Is there a gap in a qutrit chain with the moves 02 ↔ 10, 11 ↔ 21 and 12 ↔ 22?

Each site of an infinite chain has the states |0⟩, |1⟩, |2⟩, and H = Σhᵢ, where hᵢ acts on 2 consecutive sites as P₁ + P₂ + P₃ + P₄, with orthogonal projectors on
P₁: |02⟩ − 2|10⟩
P₂: |11⟩ − |21⟩
P₃: 3|12⟩ − |22⟩
P₄: the span of |01⟩, |20⟩
Bound Δ, the infimum of the positive spectrum over all finite defects and domain walls between zero-energy states.

All bounds are rounded outwards (lower ones down, upper ones up). The percentage width comes from the printed bounds, as does the percentage after “at least”, which is rounded down.

The moves conserve the count N(1) + N(2). Up to period 3, the repeating pattern on which no term acts is 0.

Upper bounds. H maps a finite defect in such patterns only to other shapes and positions of it, and any positive level among these is at least Δ. A search of hundreds of defects for low levels gave these examples:
- …000 201 000…, …000 1001 000…, …000 2002 000… and …000 10002 000… form a closed class, which stays in place. On it 5H = [[15,−2,−2,0], [−2,18,0,−2], [−2,0,12,−2], [0,−2,−2,15]]. Here the lowest level is 2.
- …000 1 000… and …000 2 000… form a closed class, which stays in place. On it 5H = [[9,−2], [−2,6]]. Here the lowest level is 1.
- …000 111 000… belongs to a closed class of 40 shapes, which stays in place. Here the lowest level is at most 0.9600.
- …000 1111 000… reaches 224 shapes. Keeping 3, 10, 40, 200, 224 of them, always adding the narrowest neighbour (widths up to 4, 5, 5, 8, 8), and minimizing ⟨H²⟩/⟨H⟩, which ignores zero modes, gives Δ ≤ 2.57, 1.40, 0.973, 0.930, 0.930.

On 3 sites, h₁+h₂ splits the strings on which it acts into connected classes:
001 (and 1 more with this spectrum): 1
002 010: [[1,−2], [−2,9]]/5, characteristic polynomial 5x² − 10x + 1, eigenvalues (5 − 2√5)/5, (5 + 2√5)/5
011 021 101: [[15,−5,0], [−5,7,−4], [0,−4,18]]/10, characteristic polynomial (x − 2)(5x² − 10x + 3), eigenvalues (5 − √10)/5, (5 + √10)/5, 2
012 022 102 110 202 210: [[19,−3,0,0,0,0], [−3,3,−4,0,0,0], [0,−4,10,−4,0,0], [0,0,−4,13,0,−5], [0,0,0,0,12,−4], [0,0,0,−5,−4,13]]/10, characteristic polynomial (x − 1)(x − 2)(25x⁴ − 100x³ + 123x² − 46x + 2), eigenvalues 0.0499, 0.579, 1, 1.42, …
020 100: [[6,−2], [−2,4]]/5, characteristic polynomial 5x² − 10x + 4, eigenvalues (5 − √5)/5, (5 + √5)/5
111 121 211 221: [[10,−5,−5,0], [−5,14,0,−3], [−5,0,10,−5], [0,−3,−5,6]]/10, characteristic polynomial 20x⁴ − 80x³ + 100x² − 40x + 1, eigenvalues 0.0268, 0.770, 1.23, 1.97
112 122 212 222: [[14,−3,−5,0], [−3,10,0,−3], [−5,0,14,−3], [0,−3,−3,2]]/10, characteristic polynomial 500x⁴ − 2000x³ + 2500x² − 1000x + 9, eigenvalues 0.00921, 0.865, 1.14, 1.99
120 220: [[19,−3], [−3,11]]/10, eigenvalues 1, 2
201: 2

Lower bounds. Let εₘ be the least nonzero level of m consecutive terms with open ends. Terms more than 1 apart commute, so their products are ≥ 0, and ‖h‖ ≤ 1. Squaring the block and adding its translates, as Knabe did, then gives Δ ≥ (mεₘ − 1)/(m − 1), which no length below makes positive. More flexibly, a semidefinite program makes Σᵢⱼhᵢhⱼ/(m − |i − j|) − γΣhᵢ/m + Y⊗1 − 1⊗Y ≥ 0 on the block, where Y acts on the excited states of m − 1 terms, within each class of strings that they connect. Over all translates Y cancels and only distant products are missing, so H² ≥ γH and Δ ≥ γ.
m | largest matrix | εₘ ≥ | in the class of | unknowns in Y | γ | seconds
2 | 6 | 0.00921 | 112 | 5 | fails (≈ −0.96) | 0.03
3 | 16 | 0.0203 | 1112 | 59 | 0.0486 | 0.1
4 | 40 | 0.0320 | 11112 | 360 | 0.0758 | 0.3
5 | 104 | 0.0439 | 111112 | 2488 | 0.100 | 5
6 | 304 | 0.0559 | 1111112 | – | not run | 0.2

What mattered at m = 4. Each version of that inequality is limited by a worst block state (uncertified), whose products at distance 0, 1, … add up to about the best γ, in units of its energy. With Y = 0 it has 17, 36, 33, 14% of its energy on successive terms, whereas Y forces equal shares.
version | % of its energy in the leading parts of h | products by distance | γ
Y = 0 | P₂: 57, P₃: 43 | 1.000, −1.309, 0.026, 0.007 | none
no products beyond distance 1 | P₂: 64, P₃: 36 | 1.0000, −0.9900 | 0.00998
full | P₂: 67, P₃: 33 | 1.0000, −0.9801, 0.0405, 0.0154 | 0.0758

So 0.100 ≤ Δ ≤ 0.930, a width of 89% of the upper bound. The level ε₆ ≤ 0.0560, with 10, 21, 21, 21, 19, 8% of its energy on successive terms, lies at least 44% below Δ: the ends put it inside the bulk gap.